Eleven spin-½ electrons on Haldane's sphere at 2l = 9 with Coulomb repulsion in the n = 1 level, total spin 1/2

N = 11 spin-½ electrons share the 10 orbitals of one Landau level on a sphere, a finite shell with l = 9/2. That is one flux quantum below the value 2l = N − 1 of the ferromagnetic ν = 1 state. With n_m the number of pairs of angular momentum 2l − m (spin triplets for odd m, singlets otherwise), and Haldane's pseudopotentials V_m as coefficients,
H = 0.7924 n₀ + 0.5606 n₁ + 0.6531 n₂ + 0.4653 n₃ + 0.4009 n₄ + 0.3652 n₅ + 0.3431 n₆ + 0.329 n₇ + 0.3206 n₈ + 0.3166 n₉.
These are the rounded values for 1/r (in units of e²/εℓ) in the n = 1 Landau level, with r the chord in magnetic lengths ℓ and radius √(7/2). There is no neutralizing background. Bound the lowest energy E with total spin S = 1/2.

Bounds are rounded outwards (lower ones down, upper ones up), and the certificate's constant down. Gaps come from the printed numbers.

The 10 numbers n_m ≥ 0 sum to 55, of which S(S + 1)/2 + 3N(N − 2)/8 = 75/2 are triplets. Spread evenly over the pair states they give 27.737, the mean energy of all 27,720 states with S = S_z = 1/2. The best S = 1/2 vector in 3,067 occupation states (0.8 s) gives E ≤ 26.429. Gaps to the upper bound are given as shares of the 1.308 gained below that mean.

Minimizing ⟨H⟩ over mean n_m, under conditions that every state obeys, bounds E from below. The rank-k density multipole has the square G_k = 11 + 2 Σ R_k(m) n_m ≥ 0, where the 6j symbol in R_k(m) = 10(−1)^m{9/2 9/2 9−m; 9/2 9/2 k} makes it a polynomial in x = (9 − m)(10 − m)/49.5 − 1: R₁ = x, R₂ = (99 x² + 2 x − 33)/64. The spin density gives G′_k = 33 + 2 (Σ_triplet − 3 Σ_singlet) R_k n_m ≥ 0. The nine holes form h_m = n_m − (1/10) w_m ≥ 0 pairs in a channel of w_m states, so n₀ ≥ 19/10, n₁ ≥ 51/10, n₂ ≥ 3/2 and so on.
With G₁ alone, the minimum 25.126 has n₁ ≈ 22.60, n₄ = 17.5 and n₅ ≈ 14.90, where R₁ ≈ 0.455, −0.394, −0.596 and G₁ = 0.
With G₁ and G₂ alone, the minimum 25.186 has n₁ ≈ 24.69, n₄ ≈ 11.48, n₅ ≈ 12.81 and n₆ ≈ 6.02, where R₂ ≈ −0.182, −0.288, 0.015, 0.348 and G₁ = G₂ = 0.
With G₁, …, G₄ alone, the minimum 25.386 has n₀ ≈ 0.288, n₁ ≈ 22.58, n₃ ≈ 4.08, n₄ ≈ 17.21, n₅ ≈ 5.54 and n₉ ≈ 5.30, where R₄ ≈ 0.126, −0.434, 0.382, −0.020, −0.408, 1.000 and G₁ = G₂ = G₃ = G₄ = 0.
With G₁, …, G₅ alone, the minimum 25.702 has n₀ ≈ 0.966, n₁ ≈ 20.12, n₃ ≈ 13.80, n₄ ≈ 7.29, n₆ ≈ 7.59, n₇ ≈ 3.57 and n₈ ≈ 1.65, where R₅ ≈ 0.042, −0.238, −0.121, −0.395, 0.451, 0.288, −0.394 and G₁ = G₂ = G₃ = G₄ = G₅ = 0.
Each row gives the bound, and the multipole that its minimum violates most (relative to its constant term), both from unrounded n_m.
conditions | E ≥ | gap | worst multipole | time
G_k, k ≤ 1 | 25.126 | 99.6% | G₄ = −21 | <1 ms
G_k, k ≤ 2 | 25.186 | 95% | G₄ = −26 | 1 ms
G_k, k ≤ 3 | 25.186 | 95% | G₄ = −26 | 1 ms
G_k, k ≤ 4 | 25.386 | 80% | G₅ = −25 | 1 ms
G_k, k ≤ 5 | 25.702 | 56% | G₆ = −8.3 | 2 ms
G_k, k ≤ 6 | 25.861 | 43% | G₇ = −4.3 | 2 ms
G_k, k ≤ 8 | 25.891 | 41% | G′₂ = −9.4 | 3 ms
all G_k, G′_k | 25.901 | 40% | all ≥ 0 | 5 ms
+ holes | 26.025 | 31% | all ≥ 0 | 8 ms
Onsager's choice, subtracting the potential's own multipole expansion, gives 25.847 (gap 44%).

A rounded certificate for the full linear program subtracts
0.0998 G₁ + 0.0045 G₂ + 0.017 G₄ + 0.0145 G₅ + 0.0043 G₆ + 0.0001 G′₃ + 0.1252 h₀ + 0.1135 h₂ + 0.0004 (triplets − 75/2)
from H, leaving the constant −1.12127 and pair energies ≥ 0.49340. So E ≥ 55·0.49340 − 1.12127 ≥ 26.015. The best trial state's excess of 0.414 over that sits, by unrounded values, in h₂ (69%), G₅ (9%), G₄ (9%), G₆ (4%) and h₀ (4%), with the other 5% in smaller terms. The unrounded certificate, which isn't printed, proves the stronger 26.025.

For cubic O, O†O + OO† has no three-body part, so it constrains the n_m too. Its positivity for O = a†a†a† (T1: 22 blocks up to 3×3, 40 ms) gives 26.276 (gap 12%). Adding O = a†a†a (T2: 27 blocks up to 10×10, 0.1 s) gives 26.360 (gap 5.3%). In all, 26.360 ≤ E ≤ 26.429, with the lower bound from the run with T2, whose own certificate isn't printed.

The mean n_m at each optimum, and the structure factor from all the unrounded n_m (uncertified):
m | x | spread evenly | linear program | + T1, T2 | best trial
0 | 0.82 | 6.05 | 1.90 | 2.07 | 2.03
1 | 0.45 | 14.17 | 18.13 | 17.30 | 17.20
2 | 0.13 | 4.77 | 1.50 | 3.51 | 4.00
3 | −0.15 | 10.83 | 11.88 | 11.21 | 10.93
4 | −0.39 | 3.50 | 7.48 | 5.19 | 5.15
5 | −0.60 | 7.50 | 3.97 | 6.05 | 6.11
6 | −0.76 | 2.23 | 5.59 | 4.48 | 4.12
7 | −0.88 | 4.17 | 2.94 | 2.58 | 2.80
8 | −0.96 | 0.95 | 1.03 | 2.24 | 2.20
9 | −1.00 | 0.83 | 0.57 | 0.36 | 0.47
G_k/11 for k = 1, …, 9, linear program: 0, 0, 0.39, 0, 0, 0, 0.66, 1.24, 1.00.
+ T1, T2: 0.00, 0.09, 0.19, 0.15, 0.23, 0.33, 0.55, 0.77, 1.13.
Best trial: 0.003, 0.09, 0.13, 0.19, 0.24, 0.39, 0.58, 0.75, 1.06.

The same conditions, spin by spin:
S | E ≥ | E ≤
1/2 | 26.360 | 26.429
3/2 | 26.307 | 26.410
5/2 | 26.222 | 26.371
7/2 | 26.120 | 26.297
9/2 | 26.068 | 26.173
The ground state must have S = 7/2 or 9/2. A Zeeman term −B S_z forces S = 9/2 when B > 0.053.